Three lower bounds compared for a sextic single well

A particle on the line has H = −d²/dx² + V with V = 2x⁶ − x³/10 + 2x² (ħ²/2m = 1). E₀ is its lowest energy. Bound E₀ by a solvable potential, by a factorization and by Temple's inequality.

Bounds are rounded outwards (lower ones down, upper ones up), and energy variances are rounded up. Gaps, percentages and ratios of misses come from the rounded numbers as printed.

The harmonic potential V₀ = 9x²/4 has levels eₙ = (3/2)(2n + 1). Since
  V − V₀ + 9/160 = 2x⁶ − x³/10 − x²/4 + 9/160 = (x − 1/2)²[2x²(x + 1/2)² + (x + 9/20)² + 9/400] + x²/20 ≥ 0
min–max gives E₀ ≥ 3/2 − 9/160 = 231/160.

For real W(x), integrating ‖ψ′ + Wψ‖² by parts gives H = A†A + U, with A = d/dx + W and U = V + W′ − W². As A†A ≥ 0, E₀ ≥ inf U, and a number lies under U if the difference can be written with no negative term. With W = bx³ + ax, U = (2 − b²)x⁶ − 2abx⁴ − x³/10 + (−a² + 3b + 2)x² + a, and inf U is largest near a = 1.75 and b = 0.620. For W = 2x³/3 + 26x/15,
  W′ = 2x² + 26/15 and W² = 4x⁶/9 + 104x⁴/45 + 676x²/225
  U = 14x⁶/9 − 104x⁴/45 − x³/10 + 224x²/225 + 26/15
  U − 26/15 = 14x⁶/9 − 104x⁴/45 − x³/10 + 224x²/225 = (14/9)x²(x² − 3/4)² + (1/45)x²(x − 9/4)² + 29x²/3600 ≥ 0
so E₀ ≥ 26/15 > 1.733.

Let E₁ be the next level. The harmonic potential V₀ = 169x²/36 has levels eₙ = (13/6)(2n + 1). Since
  V − V₀ + 4/3 = 2x⁶ − x³/10 − 97x²/36 + 4/3 = (x − 5/6)²[2x²(x + 5/6)² + (25/9)(x + 1223/1500)² + 3533/67500] + (1/16)(x + 25/162)² + 2761/209952 ≥ 0
min–max gives E₁ ≥ 13/2 − 4/3 = 31/6. If E₁ ≥ ρ, then (H − E₀)(H − ρ) ≥ 0, so a state of mean energy η < ρ and variance σ² gives Temple's bounds η − σ²/(ρ − η) ≤ E₀ ≤ η.

For ψ = φ = e^(−3x²/2), (H − 2)ψ = (2x⁶ − x³/10 − 7x² + 1)φ. Averaging over the normalized φ², x is Gaussian with mean 0 and variance 1/6, so ⟨x²⟩ = 1/6, ⟨x³⟩ = 0, ⟨x⁴⟩ = 1/12, ⟨x⁵⟩ = 0, ⟨x⁶⟩ = 5/72, ⟨x⁸⟩ = 35/432, ⟨x⁹⟩ = 0 and ⟨x¹²⟩ = 385/1728. Then
  (ψ, (H − 2)ψ) = ⟨2x⁶ − x³/10 − 7x² + 1⟩ = 5/36 − 7/6 + 1 = −1/36
  ‖(H − 2)ψ‖² = ⟨4x¹² − 2x⁹/5 − 28x⁸ + 401x⁶/100 + 7x⁵/5 + 49x⁴ − x³/5 − 14x² + 1⟩ = 385/432 − 245/108 + 401/1440 + 49/12 − 7/3 + 1 = 7133/4320
so η = 2 − 1/36 = 71/36 and σ² = 7133/4320 − (1/36)² < 1.66. Thus E₀ ≥ 71/36 − 1.66/(31/6 − 71/36) > 1.452.

So 1.733 ≤ E₀ ≤ 1.973, a gap of 13% of the zero-point energy. Numerically (uncertified) E₀ ≈ 1.8397. On the same scale the lower bounds 1.443, 1.733 and 1.452 miss it by 22%, 5.8% and 21%, and the upper by 7.2%. Here the factorization comes 0.3877/0.1067 ≈ 3.6 times closer than Temple's inequality.